Consistent marginals for the spin-(½, 1) XX bond-alternating chain with a field along z

Each cell n ∈ ℤ has spins aₙ and bₙ of lengths ½ and 1 (ħ = 1), and

H = Σₙ [aˣₙbˣₙ + aʸₙbʸₙ + 0.5 (bˣₙaˣₙ₊₁ + bʸₙaʸₙ₊₁) − aᶻₙ − bᶻₙ].

Bound the ground-state energy per cell, e, by requiring a cluster's density matrix to look translation invariant.

Gaps and percentages come from the printed, rounded numbers.

On the consecutive sites a₁, b₁, a₂, b₂, a₃ (written a₁…a₃), sharing each term equally among its copies gives

K = (1/2) (aˣ₁bˣ₁ + aʸ₁bʸ₁ + aˣ₂bˣ₂ + aʸ₂bʸ₂) + (1/4) (bˣ₁aˣ₂ + bʸ₁aʸ₂ + bˣ₂aˣ₃ + bʸ₂aʸ₃) − (1/3) (aᶻ₁ + aᶻ₂ + aᶻ₃) − (1/2) (bᶻ₁ + bᶻ₂),

whose translates add up to H. The lowest sectors of K begin at −1.479 for total Sᶻ = 3/2 (12 states), −(26 + √130)/24 ≈ −1.55841 for 5/2 (5) and −1.5 for 7/2 (1). So e ≥ −1.5585 (bounds are verified and rounded outwards). Averaged over translations, the true state has the same reduced density matrix (marginal) on a₁b₁a₂ and a₂b₂a₃, and minimizing ⟨K⟩ under that condition raises the bound to −1.5243. To see what matters, each row below requires one more operator to have the same mean on all its copies in the cluster. Each was picked for its gain and simplicity, from up to 13 tried at that step.

operator | copies' means in the previous optimal density matrix | e ≥ | part of the full gain so far
aᶻₙ | 0.33, 0.12, 0.46 | −1.5243 | 100%

The multipliers of these conditions add terms that cancel between translates. Rounded, they give the certificate

K′ = 0.5 (aˣ₁bˣ₁ + aʸ₁bʸ₁) + 0.5 (aˣ₂bˣ₂ + aʸ₂bʸ₂) + 0.25 (bˣ₁aˣ₂ + bʸ₁aʸ₂) + 0.25 (bˣ₂aˣ₃ + bʸ₂aʸ₃) − 0.35 aᶻ₁ − 0.5 aᶻ₂ − 0.15 aᶻ₃ − 0.5 bᶻ₁ − 0.5 bᶻ₂.

On |½, 1, ½, 1, −½⟩, |½, 1, ½, 0, ½⟩, |½, 1, −½, 1, ½⟩, |½, 0, ½, 1, ½⟩, |−½, 1, ½, 1, ½⟩ the matrix is [[−1.35, 0.125√2, 0, 0, 0], [0.125√2, −1, 0.25√2, 0, 0], [0, 0.25√2, −1, 0.125√2, 0], [0, 0, 0.125√2, −1, 0.25√2], [0, 0, 0, 0.25√2, −1.15]]. The lowest sectors of K′ begin at −1.467 for total Sᶻ = 3/2, −1.5248 for 5/2 and −1.5 for 7/2. So e ≥ −1.5248. The last row's −1.5243 uses the multipliers before rounding, in a separate certificate.

On a₁…b₃, equal shares give −1.5409, and equal marginals on a₁…b₂ and a₂…b₃ give −1.5203.

operator | copies' means in the previous optimal density matrix | e ≥ | part of the full gain so far
aˣₙbˣₙ + aʸₙbʸₙ | −0.15, −0.38, −0.15 | −1.5285 | 60%
aᶻₙ | 0.38, 0.34, 0.29 | −1.5203 | 100%

Rounded, the multipliers of these conditions give

K″ = 0.25 (aˣ₁bˣ₁ + aʸ₁bʸ₁) + 0.25 (aˣ₂bˣ₂ + aʸ₂bʸ₂) + 0.5 (aˣ₃bˣ₃ + aʸ₃bʸ₃) + 0.25 (bˣ₁aˣ₂ + bʸ₁aʸ₂) + 0.25 (bˣ₂aˣ₃ + bʸ₂aʸ₃) − 0.15 aᶻ₁ − 0.35 aᶻ₂ − 0.5 aᶻ₃ − 0.35 bᶻ₁ − 0.3 bᶻ₂ − 0.35 bᶻ₃.

On |½, 1, ½, 1, ½, 0⟩, |½, 1, ½, 1, −½, 1⟩, |½, 1, ½, 0, ½, 1⟩, |½, 1, −½, 1, ½, 1⟩, |½, 0, ½, 1, ½, 1⟩, |−½, 1, ½, 1, ½, 1⟩ the matrix is [[−1.15, 0.25√2, 0, 0, 0, 0], [0.25√2, −1, 0.125√2, 0, 0, 0], [0, 0.125√2, −1.2, 0.125√2, 0, 0], [0, 0, 0.125√2, −1.15, 0.125√2, 0], [0, 0, 0, 0.125√2, −1.15, 0.125√2], [0, 0, 0, 0, 0.125√2, −1.35]]. The lowest sectors of K″ begin at −1.496 for total Sᶻ = 5/2, −1.52125 for 7/2 and −1.5 for 9/2. So e ≥ −1.5213. The last row's −1.5203 uses the multipliers before rounding, in a separate certificate.

Matrix-product states of bond dimension χ give e ≤ −1.5089 (χ = 2), −1.5095 (χ = 4) and −1.5096 (χ = 16 to 32). The best product state found has −1.50231, so the correlation energy is about 0.00729. The table's three lower bounds impose no condition, equal means for the terms of H, and equal marginals. The gap from the third to −1.5096 is given relative to the correlation energy.

best cluster tried of each length | states | no condition | terms of H | marginals | gap | time
a₁b₁a₂ | 12 | −1.580 | −1.5406 | −1.5406 | 425% | 0.4 s
a₁…b₂ | 36 | −1.573 | −1.531 | −1.531 | 294% | 0.06 s
a₁…a₃ | 72 | −1.5585 | −1.5243 | −1.5243 | 202% | 0.08 s
a₁…b₃ | 216 | −1.5409 | −1.5203 | −1.5203 | 147% | 0.1 s
a₁…a₄ | 432 | −1.5407 | −1.5174 | −1.5174 | 107% | 0.4 s

Hence −1.5174 ≤ e ≤ −1.5096. The lower bound comes from the marginals on a₁…a₄, by a separate certificate that is not printed. On a₁…a₄, operators outside H add nothing to the digits of −1.5174.

uncertified mean | optimum on 5 spins | on 7 | trial state
aˣₙbˣₙ + aʸₙbʸₙ | −0.283 | −0.202 | −0.169
bˣₙaˣₙ₊₁ + bʸₙaʸₙ₊₁ | −0.283 | −0.202 | −0.164
aᶻₙ | 0.302 | 0.358 | 0.379
bᶻₙ | 0.797 | 0.856 | 0.879

The optimum has entropy under 0.01 bits on a₁…a₃ but 0.97 on a₁b₁a₂, a drop that no translation-invariant state can have. On a₁…a₄ the drop is 0.86 bits.

With coefficient g on O = aᶻₙ + bᶻₙ, equal marginals within a₁…a₄ and freshly optimized trial states with χ ≤ 16 give:

g | e ≥ | e ≤ | product state | gap | ⟨O⟩ at the optimum | in the trial state
−0.25 | −0.9492 | −0.9404 | −0.8015 | 6.3% | 0.360 | 0.401
−0.5 | −1.0718 | −1.0634 | −0.9501 | 7.4% | 0.508 | 0.547
−1 | −1.5174 | −1.5096 | −1.50231 | 107% | 1.214 | 1.259
−1.5 | −2.250001 | −2.249999 | −2.250000 | too little correlation energy | 1.500 | 1.500
−2 | −3.000001 | −2.999999 | −3.000000 | too little correlation energy | 1.500 | 1.500